Casimir bounds for a Heisenberg magnet on an infinite decorated chain of four sites per cell

Site i has spin sᵢ and spin vector Sᵢ (ħ = 1). H is the sum of h over all shifts of the site numbers by multiples of 4. Enclose the ground-state energy per cell, e₀, for
  (a) h = 2S₁·S₄ + 2S₁·S₅ + 5S₂·S₃ + 4S₂·S₆ + 4S₃·S₄ + 5S₃·S₅, with spin 3/2 on sites 1 and 3; 2 on site 2; 1 on site 4
  (b) h = S₁·S₄ + 2S₁·S₅ + S₂·S₃ + 3S₂·S₆ + 2S₃·S₄ + S₃·S₅, with spin 1/2 on sites 1, 2 and 3; 3/2 on site 4
  (c) h = 3S₁·S₄ + 4S₁·S₅ + S₂·S₃ + 3S₂·S₆ + 3S₃·S₄ + S₃·S₅, with spin 5/2 on sites 1 and 4; 1/2 on sites 2 and 3

Bounds are rounded outwards (lower ones down, upper ones up). Percentages come from the rounded numbers as printed.

(a) Giving each term its own lowest eigenvalue, e₀ ≥ −351/4. Larger blocks can do better, and the addition of angular momenta solves some of them. Translates of a term count as the same term.

If the spins of two groups of sites add up to p ≥ q, the scalar product of their spin vectors is at least −q(p + 1). Allowing stars (a site with some of its neighbours), write h as the sum of the left sides in
  (1/2)S₅·(S₃ + S₈) ≥ −(1/2)·(3/2)·(7/2) = −21/8
  S₅·(S₁ + S₃ + S₈ + S₉) ≥ −(3/2)·(13/2) = −39/4
  2S₆·(S₂ + S₇ + S₁₀) ≥ −2·2·(13/2) = −26
  (1/2)S₃·(S₄ + S₅) ≥ −21/8
  3S₃·(S₂ + S₄ + S₅) ≥ −3·(3/2)·(11/2) = −99/4
  (1/2)S₄·(S₁ + S₃) ≥ −(1/2)·1·4 = −2
The shared terms add up: 1/2 + 1 + 1/2 + 3 = 5 for S₃·S₅; 1/2 + 1 + 1/2 = 2 for S₁·S₄; 1·2 = 2 for S₁·S₅; 2·2 = 4 for S₂·S₆; 2 + 3 = 5 for S₂·S₃; 1/2 + 3 + 1/2 = 4 for S₃·S₄. So e₀ ≥ −271/4 = −67.75. Allowing bipartite blocks (two groups with every bond between them) gains nothing.

For an upper bound, take the state, repeated every eight sites, with
  S₁ᶻ = S₃ᶻ = 3/2, S₂ᶻ = −2, S₄ᶻ = −1, S₅ᶻ = S₇ᶻ = −3/2, S₆ᶻ = 2, S₈ᶻ = 1
A bond between separate factors of the state gives ⟨Sᵢᶻ⟩⟨Sⱼᶻ⟩. Two cells give e₀ ≤ [2·(3/2)·(−1) + 2·(3/2)·(−3/2) + 5·(−2)·(3/2) + 4·(−2)·2 + 4·(3/2)·(−1) + 5·(3/2)·(−3/2) + 2·(−3/2) + 2·(−3/2)·(3/2) + 5·2·(−3/2) + 4·2·(−2) + 4·(−3/2) + 5·(−3/2)·(3/2)]/2 = −223/4 = −55.75.

Hence −67.75 ≤ e₀ ≤ −55.75, a gap of 22% of the trial energy's depth below the spectrum's mean (at 0).

(b) Term by term, e₀ ≥ −9.

Allowing stars, write h as the sum of the left sides in
  2S₃·S₄ ≥ −2·(1/2)·(5/2) = −5/2
  S₅·(S₁ + S₃ + S₈ + S₉) ≥ −(1/2)·4 = −2
  (1/2)S₆·(S₂ + S₁₀) ≥ −(1/2)·(1/2)·2 = −1/2
  S₆·(S₂ + S₇ + S₁₀) ≥ −(1/2)·(5/2) = −5/4
Here 1·2 = 2 for S₁·S₅; (1/2)·2 + 1·2 = 3 for S₂·S₆. So e₀ ≥ −25/4 = −6.25. Allowing bipartite blocks gains nothing.

For an upper bound, take the state, repeated every eight sites, with
  S₃ and S₄ coupled to spin 1 down, with scalar product −5/4 and ⟨S₃ᶻ⟩ = 1/4, ⟨S₄ᶻ⟩ = −5/4
  S₈ + S₉ (spin 2) and S₅ + S₇ (spin 1) coupled to spin 1 up, with scalar product −3 and ⟨S₅ᶻ⟩ = ⟨S₇ᶻ⟩ = −1/4, ⟨S₈ᶻ⟩ = 9/8, ⟨S₉ᶻ⟩ = 3/8
  the singlet S₆·S₁₀ = −3/4
In a group of sites at its largest spin p, Sᵢ acts as sᵢ/p times the group's spin, and an inner bond gives sᵢsⱼ. The moments follow from a rule: if spins p and q are coupled to total spin S with Sᶻ = S, the first has the mean z component [S(S+1) + p(p+1) − q(q+1)]/(2S + 2). Two cells give e₀ ≤ [(3/8)·(−5/4) + 2·(3/8)·(−1/4) + 2·(−5/4) + (1/4)·(−1/4) − 9/8 + 2·(−3/8) + 3·(−3/4) + 2·(−9/8) − 3/8]/2 = −319/64 ≤ −4.9843.

Hence −6.25 ≤ e₀ ≤ −4.9843, a gap of 25% of the trial energy's depth below the spectrum's mean (at 0).

(c) Term by term, e₀ ≥ −285/4.

Allowing stars, write h as the sum of the left sides in
  2S₃·S₄ ≥ −2·(1/2)·(7/2) = −7/2
  S₅·(S₁ + S₈ + S₉) ≥ −(5/2)·(17/2) = −85/4
  S₅·(S₁ + S₃ + S₈ + S₉) ≥ −(5/2)·9 = −45/2
  (1/2)S₆·(S₂ + S₁₀) ≥ −1/2
  S₆·(S₂ + S₇ + S₁₀) ≥ −5/4
  S₄·(S₁ + S₃) ≥ −(5/2)·4 = −10
Here 2 + 1 = 3 for S₃·S₄; 1·2 + 1·2 = 4 for S₁·S₅; 1 + 1 + 1 = 3 for S₁·S₄; (1/2)·2 + 1·2 = 3 for S₂·S₆. So e₀ ≥ −59. Allowing bipartite blocks gains nothing.

For an upper bound, take the state, repeated every eight sites, with
  the singlet S₆·S₁₀ = −3/4
  S₁ᶻ = S₈ᶻ = −5/2, S₃ᶻ = −1/2, S₄ᶻ = S₅ᶻ = 5/2, S₇ᶻ = 1/2
Two cells give e₀ ≤ [3·(−5/2)·(5/2) + 4·(−5/2)·(5/2) + 3·(−1/2)·(5/2) + (−1/2)·(5/2) + 3·(5/2)·(−5/2) + 4·(5/2)·(−5/2) + 3·(−3/4) + 3·(1/2)·(−5/2) + (1/2)·(−5/2)]/2 = −399/8 = −49.875.

Hence −59 ≤ e₀ ≤ −49.875, a gap of 18% of the trial energy's depth below the spectrum's mean (at 0).